Building the Kantorovich potential of three electrons on 11 sites of a triangular lattice

A finite lattice model has three electrons, at most one per site. Along two unit vectors at 60°, the sites are A (1,0), B (2,0), C (3,0), D (0,1), E (1,1), F (2,1), G (3,1), H (0,2), J (2,2), K (0,3), L (1,3):

   A B C
  D E F G
   H   J
    K L

The Coulomb pair energy 100/r is rounded to w = 100, 58, 50, 38, 33 at squared distances r² = 1, 3, 4, 7, 9. The mean occupations are ρ = A 0.2, B 0.3, C 0.2, D 0.15, E 0.55, F 0.55, G 0.15, H 0.3, J 0.3, K 0.15, L 0.15. A plan is a mixture of configurations (lists of occupied sites) with these means, and V is the least mean repulsion of any plan. No quantum state with these occupations has less.

The pair energies are
    B   C   D   E   F   G   H   J   K   L
A 100  50 100 100  58  38  58  38  38  33
B     100  58 100 100  58  50  50  38  38
C          38  58 100 100  38  58  33  38
D             100  50  33 100  38  50  38
E                 100  50 100  58  58  50
F                     100  58 100  50  58
G                          38 100  38  50
H                              50 100  58
J                                  58 100
K                                     100

Given any potential u on the sites, call a configuration's repulsion minus its sum of u its net energy. If c is the lowest of the 165 net energies, averaging gives V ≥ c + Σ u_i ρ_i. Start from the Hartree potential Σ_{j≠i} w_ij ρ_j, rounded: u = A 187, B 209, C 187, D 187, E 203, F 203, G 187, H 181, J 181, K 161, L 161. The lowest is BDG, with c = 149 − 209 − 187 − 187 = −434, so V ≥ −434 + 573.8 = 139.8.

If every lowest configuration has at most k electrons in a set S, but ρ(S) > k, raising u on S by δ gains δ(ρ(S) − k), until a fuller configuration ties. Each step scans many sets for an S with a large gain. It lists the configurations that are lowest, then one that ties with them soonest and its present net energy.
1. S = EF has ρ = 1.1 but gets none from BDG. AFK has 1 there, at 146 − 187 − 203 − 161 = −405, so δ = 29. Now u = (187, 209, 187, 187, 232, 232, 187, 181, 181, 161, 161), c = −434, V ≥ 171.7.
2. S = BEF has ρ = 1.4 but gets 1 from AFK, BDG, CEL, DFL, EGK. BDF has 2 there, at 208 − 209 − 187 − 232 = −420, so δ = 14. Now u = (187, 223, 187, 187, 246, 246, 187, 181, 181, 161, 161), c = −448, V ≥ 177.3.
3. S = ACDEFGHJ has ρ = 2.4 but gets 2 from AFK, BDF, BDG, BEG, CEL, DFL, EGK. AFH has 3 there, at 174 − 187 − 246 − 181 = −440, so δ = 8. Now u = (195, 223, 195, 195, 254, 254, 195, 189, 189, 161, 161), c = −464, V ≥ 180.5.
4. S = BEFHJKL has ρ = 2.3 but gets at most 2 from AFH, AFK, BDF, BDG, BEG, CEJ, CEL, DFL, EGK. EFK has 3 there, at 208 − 254 − 254 − 161 = −461, so δ = 3. Now u = (195, 226, 195, 195, 257, 257, 195, 192, 192, 164, 164), c = −470, V ≥ 181.4.
5. S = BHJKL has ρ = 1.2 but gets 1 from AFH, AFK, BDF, BEG, CEJ, CEL, DFL, EFK, EFL, EGK. BDJ has 2 there, at 146 − 226 − 195 − 192 = −467, so δ = 3. Now u = (195, 229, 195, 195, 257, 257, 195, 195, 195, 167, 167), c = −473, V ≥ 182.

The lowest configurations can now be mixed into ρ, and such a plan attains the bound:
probability | configuration | repulsion | sum of u
0.2 | AFH | 58 + 58 + 58 = 174 | 647
0.2 | CEJ | 58 + 58 + 58 = 174 | 647
0.1 | BDF | 58 + 100 + 50 = 208 | 681
0.1 | BEJ | 100 + 50 + 58 = 208 | 681
0.1 | BGH | 58 + 50 + 38 = 146 | 619
0.1 | EFK | 100 + 58 + 50 = 208 | 681
0.1 | EFL | 100 + 50 + 58 = 208 | 681
0.05 | DFL | 50 + 38 + 58 = 146 | 619
0.05 | EGK | 50 + 58 + 38 = 146 | 619
Hence V = 0.2·174 + 0.2·174 + 0.1·208 + 0.1·208 + 0.1·146 + 0.1·208 + 0.1·208 + 0.05·146 + 0.05·146 = 182, which is 104.51 below the mean field, Σ_{i<j} w_ij ρ_i ρ_j ≈ 286.51. Relative to that 104.51, the gap was 40% initially, 9.9% after step 1, 1.4% after step 3 and 0.57% after step 4.

Other starting points would have given:
trial potential | u, rounded | lowest | V ≥ | gap
zero | 0, 0, 0, 0, 0, 0, 0, 0, 0, 0, 0 | AGK, CDL | 114 | 65%
the Fermi–Amaldi potential, 2/3 of Σ_{j≠i} w_ij ρ_j | 125, 139, 125, 125, 135, 135, 125, 120, 120, 107, 107 | AGK, CDL | 138.8 | 41%
the potential of ρ less the one unit of charge nearest the site (its own first) | 107, 139, 107, 102, 158, 158, 102, 111, 111, 92, 92 | AFK, BHJ, CEL | 172.1 | 9.5%